Anticommuting sets for ten Majorana fermions with ten couplings

The γᵢ are Hermitian, with γᵢγⱼ + γⱼγᵢ = 2δᵢⱼ, and act on 32 states, of both fermion parities. A string is a Hermitian product such as iγ₁γ₂, and squares to 1. Enclose the lowest eigenvalue E₀ of
  (a) H = iγ₃γ₅ + iγ₆γ₁₀ − γ₁γ₂γ₆γ₇ + γ₁γ₄γ₇γ₁₀ − γ₁γ₆γ₇γ₁₀ + γ₁γ₆γ₉γ₁₀ + 2γ₂γ₄γ₈γ₉ + 2γ₂γ₅γ₇γ₉ − 2γ₃γ₈γ₉γ₁₀ + γ₅γ₆γ₈γ₁₀
  (b) H = iγ₃γ₅ − 3iγ₆γ₁₀ − 3γ₁γ₂γ₆γ₇ − γ₁γ₄γ₇γ₁₀ − 3γ₁γ₆γ₇γ₁₀ + 3γ₁γ₆γ₉γ₁₀ + 2γ₂γ₄γ₈γ₉ + 4γ₂γ₅γ₇γ₉ + 4γ₃γ₈γ₉γ₁₀ + 2γ₅γ₆γ₈γ₁₀

Bounds are rounded outwards (lower ones down, upper ones up). Percentages come from the rounded numbers as printed.

(a) Giving each term its own lowest eigenvalue, E₀ ≥ −13. These terms anticommute:
  iγ₃γ₅ with γ₂γ₅γ₇γ₉, γ₃γ₈γ₉γ₁₀, γ₅γ₆γ₈γ₁₀
  iγ₆γ₁₀ with γ₁γ₂γ₆γ₇, γ₁γ₄γ₇γ₁₀, γ₃γ₈γ₉γ₁₀
  γ₁γ₂γ₆γ₇ with γ₁γ₆γ₇γ₁₀, γ₂γ₄γ₈γ₉, γ₅γ₆γ₈γ₁₀
  γ₁γ₄γ₇γ₁₀ with γ₁γ₆γ₇γ₁₀, γ₂γ₄γ₈γ₉, γ₂γ₅γ₇γ₉, γ₃γ₈γ₉γ₁₀, γ₅γ₆γ₈γ₁₀
  γ₁γ₆γ₇γ₁₀ with γ₁γ₆γ₉γ₁₀, γ₂γ₅γ₇γ₉, γ₃γ₈γ₉γ₁₀
  γ₁γ₆γ₉γ₁₀ with γ₂γ₄γ₈γ₉, γ₂γ₅γ₇γ₉
  γ₂γ₄γ₈γ₉ with γ₅γ₆γ₈γ₁₀
  γ₂γ₅γ₇γ₉ with γ₃γ₈γ₉γ₁₀, γ₅γ₆γ₈γ₁₀
A sum Σ aP of mutually anticommuting strings squares to Σ a², so it is at least −√(Σ a²). Splitting the terms into such groups,
  iγ₃γ₅ + γ₅γ₆γ₈γ₁₀ ≥ −√(1 + 1) = −√2
  −γ₁γ₂γ₆γ₇ + iγ₆γ₁₀ ≥ −√(1 + 1) = −√2
  2γ₂γ₅γ₇γ₉ + γ₁γ₄γ₇γ₁₀ − γ₁γ₆γ₇γ₁₀ − 2γ₃γ₈γ₉γ₁₀ ≥ −√(4 + 1 + 1 + 4) = −√10
  2γ₂γ₄γ₈γ₉ + γ₁γ₆γ₉γ₁₀ ≥ −√(4 + 1) = −√5
and E₀ ≥ −2√2 − √5 − √10 ≥ −8.2268.

Putting a = ⟨P⟩ gives Σ⟨P⟩² ≤ 1 on any such set. These inequalities can be added with weights, even where the sets overlap. The weighted sets
  4 × {γ₁γ₂γ₆γ₇, γ₂γ₄γ₈γ₉, γ₅γ₆γ₈γ₁₀}
  2 × {γ₁γ₆γ₇γ₁₀, γ₁γ₆γ₉γ₁₀, γ₂γ₅γ₇γ₉}
  1 × {γ₁γ₆γ₉γ₁₀, γ₂γ₄γ₈γ₉}
  3 × {iγ₃γ₅, γ₂γ₅γ₇γ₉, γ₃γ₈γ₉γ₁₀}
  3 × {iγ₆γ₁₀, γ₁γ₄γ₇γ₁₀, γ₃γ₈γ₉γ₁₀}
  2 × {γ₁γ₄γ₇γ₁₀, γ₁γ₆γ₇γ₁₀, γ₂γ₅γ₇γ₉, γ₃γ₈γ₉γ₁₀}
add up to 3⟨iγ₃γ₅⟩² + 3⟨iγ₆γ₁₀⟩² + 4⟨γ₁γ₂γ₆γ₇⟩² + 5⟨γ₁γ₄γ₇γ₁₀⟩² + 4⟨γ₁γ₆γ₇γ₁₀⟩² + 3⟨γ₁γ₆γ₉γ₁₀⟩² + 5⟨γ₂γ₄γ₈γ₉⟩² + 7⟨γ₂γ₅γ₇γ₉⟩² + 8⟨γ₃γ₈γ₉γ₁₀⟩² + 4⟨γ₅γ₆γ₈γ₁₀⟩² ≤ 15. By Cauchy–Schwarz, with each squared coupling divided by its coefficient in that sum,
  ⟨H⟩² ≤ 15·(1/3 + 1/3 + 1/4 + 1/5 + 1/4 + 1/3 + 4/5 + 4/7 + 4/8 + 1/4) = 1605/28,
so E₀ ≥ −7.5711.

For an upper bound, start from the uniform mixture with iγ₃γ₅ = iγ₁γ₇ = γ₂γ₄γ₈γ₉ = iγ₆γ₁₀ = −1. With c = cos θ and s = sin θ, U = exp(iθG/2) has U†PU = cP + i·sPG if P anticommutes with G. Apply U in turn for
  G = γ₂γ₃γ₇γ₉, c₁ = 21/29, s₁ = −20/29
  G = γ₃γ₆γ₈γ₉, c₂ = 15/17, s₂ = 8/17
  G = iγ₁γ₄γ₆γ₇γ₈γ₉, c₃ = 24/25, s₃ = 7/25
  G = iγ₄γ₆, c₄ = 24/25, s₄ = 7/25
Only products of the fixed strings have nonzero means in the starting state, so ⟨iγ₃γ₅⟩ = −c₁c₂ = −315/493, ⟨iγ₆γ₁₀⟩ = −c₂c₃c₄ = −1728/2125, ⟨γ₁γ₂γ₆γ₇⟩ = s₃c₄ = 168/625, ⟨γ₁γ₄γ₇γ₁₀⟩ = −c₁c₂c₃s₄ = −10584/61625, ⟨γ₁γ₆γ₇γ₁₀⟩ = c₁c₂c₃c₄ = 36288/61625, ⟨γ₁γ₆γ₉γ₁₀⟩ = s₁s₂c₃s₄ = −5376/61625, ⟨γ₂γ₄γ₈γ₉⟩ = −c₃c₄ = −576/625, ⟨γ₂γ₅γ₇γ₉⟩ = s₁c₂ = −300/493, ⟨γ₃γ₈γ₉γ₁₀⟩ = s₂ = 8/17, ⟨γ₅γ₆γ₈γ₁₀⟩ = 0. This gives ⟨H⟩ = −315/493 − 1728/2125 − 168/625 − 10584/61625 − 36288/61625 − 5376/61625 + 2·(−576/625) + 2·(−300/493) − 2·(8/17) ≤ −6.5701.

Hence −7.5711 ≤ E₀ ≤ −6.5701, a gap of 15% of the trial energy's depth below the spectrum's mean (at 0). Numerically (uncertified) E₀ ≈ −7.1845, so the upper bound has 61% of the slack. In the numerical ground state the sets have Σ⟨P⟩² ≈ 0.95, 0.82, 0.88, 0.94, 0.89, 0.94. Equality in the bound would need, among other things, ⟨γ₅γ₆γ₈γ₁₀⟩ ≈ −0.50, ⟨γ₁γ₆γ₉γ₁₀⟩ ≈ −0.66 and ⟨γ₂γ₅γ₇γ₉⟩ ≈ −0.57, where that state has −0.33, −0.52 and −0.54.

(b) Term by term, E₀ ≥ −26. Grouping the terms,
  −3γ₁γ₂γ₆γ₇ + 2γ₂γ₄γ₈γ₉ + 2γ₅γ₆γ₈γ₁₀ ≥ −√(9 + 4 + 4) = −√17
  4γ₂γ₅γ₇γ₉ − 3γ₁γ₆γ₇γ₁₀ + 3γ₁γ₆γ₉γ₁₀ ≥ −√(16 + 9 + 9) = −√34
  −3iγ₆γ₁₀ − γ₁γ₄γ₇γ₁₀ + 4γ₃γ₈γ₉γ₁₀ ≥ −√(9 + 1 + 16) = −√26
  iγ₃γ₅ ≥ −1
and E₀ ≥ −1 − √17 − √26 − √34 ≥ −16.0531.

The weighted sets
  1 × {iγ₆γ₁₀, γ₁γ₂γ₆γ₇}
  6 × {γ₁γ₂γ₆γ₇, γ₂γ₄γ₈γ₉, γ₅γ₆γ₈γ₁₀}
  7 × {γ₁γ₆γ₇γ₁₀, γ₁γ₆γ₉γ₁₀, γ₂γ₅γ₇γ₉}
  3 × {iγ₃γ₅, γ₂γ₅γ₇γ₉, γ₃γ₈γ₉γ₁₀}
  5 × {iγ₆γ₁₀, γ₁γ₄γ₇γ₁₀, γ₃γ₈γ₉γ₁₀}
  2 × {γ₁γ₄γ₇γ₁₀, γ₁γ₆γ₇γ₁₀, γ₂γ₅γ₇γ₉, γ₃γ₈γ₉γ₁₀}
add up to 3⟨iγ₃γ₅⟩² + 6⟨iγ₆γ₁₀⟩² + 7⟨γ₁γ₂γ₆γ₇⟩² + 7⟨γ₁γ₄γ₇γ₁₀⟩² + 9⟨γ₁γ₆γ₇γ₁₀⟩² + 7⟨γ₁γ₆γ₉γ₁₀⟩² + 6⟨γ₂γ₄γ₈γ₉⟩² + 12⟨γ₂γ₅γ₇γ₉⟩² + 10⟨γ₃γ₈γ₉γ₁₀⟩² + 6⟨γ₅γ₆γ₈γ₁₀⟩² ≤ 24. By Cauchy–Schwarz,
  ⟨H⟩² ≤ 24·(1/3 + 9/6 + 9/7 + 1/7 + 9/9 + 9/7 + 4/6 + 16/12 + 16/10 + 4/6) = 8244/35,
so E₀ ≥ −15.3475.

For an upper bound, start from the uniform mixture with γ₁γ₂γ₆γ₇ = 1, γ₁γ₆γ₉γ₁₀ = γ₃γ₈γ₉γ₁₀ = −1. Apply U in turn for
  G = iγ₂γ₃γ₅γ₇γ₈γ₁₀, c₁ = 15/17, s₁ = −8/17
  G = γ₁γ₂γ₇γ₁₀, c₂ = 12/13, s₂ = 5/13
  G = iγ₇γ₉, c₃ = 24/25, s₃ = 7/25
  G = iγ₁γ₂γ₅γ₇γ₈γ₁₀, c₄ = 24/25, s₄ = 7/25
Then ⟨iγ₃γ₅⟩ = ⟨γ₁γ₄γ₇γ₁₀⟩ = ⟨γ₂γ₄γ₈γ₉⟩ = 0, ⟨iγ₆γ₁₀⟩ = s₂c₄ = 24/65, ⟨γ₁γ₂γ₆γ₇⟩ = c₂c₃c₄ = 6912/8125, ⟨γ₁γ₆γ₇γ₁₀⟩ = c₁s₃c₄ = 504/2125, ⟨γ₁γ₆γ₉γ₁₀⟩ = −c₁c₃ = −72/85, ⟨γ₂γ₅γ₇γ₉⟩ = s₁c₄ = −192/425, ⟨γ₃γ₈γ₉γ₁₀⟩ = −c₁c₂c₃ = −864/1105, ⟨γ₅γ₆γ₈γ₁₀⟩ = −c₂c₃s₄ = −2016/8125. This gives ⟨H⟩ = −3·(24/65) − 3·(6912/8125) − 3·(504/2125) + 3·(−72/85) + 4·(−192/425) + 4·(−864/1105) + 2·(−2016/8125) ≤ −12.3434.

Hence −15.3475 ≤ E₀ ≤ −12.3434, a gap of 24% of the trial energy's depth below the spectrum's mean (at 0). Numerically E₀ ≈ −14.0634, so the upper bound has 57% of the slack. In the ground state the sets have Σ⟨P⟩² ≈ 0.78, 0.91, 0.89, 0.76, 0.86, 0.83. Equality in the bound would need, among other things, ⟨γ₁γ₂γ₆γ₇⟩ ≈ 0.67, ⟨γ₁γ₆γ₇γ₁₀⟩ ≈ 0.52 and ⟨γ₁γ₄γ₇γ₁₀⟩ ≈ 0.22, where that state has 0.52, 0.43 and 0.01.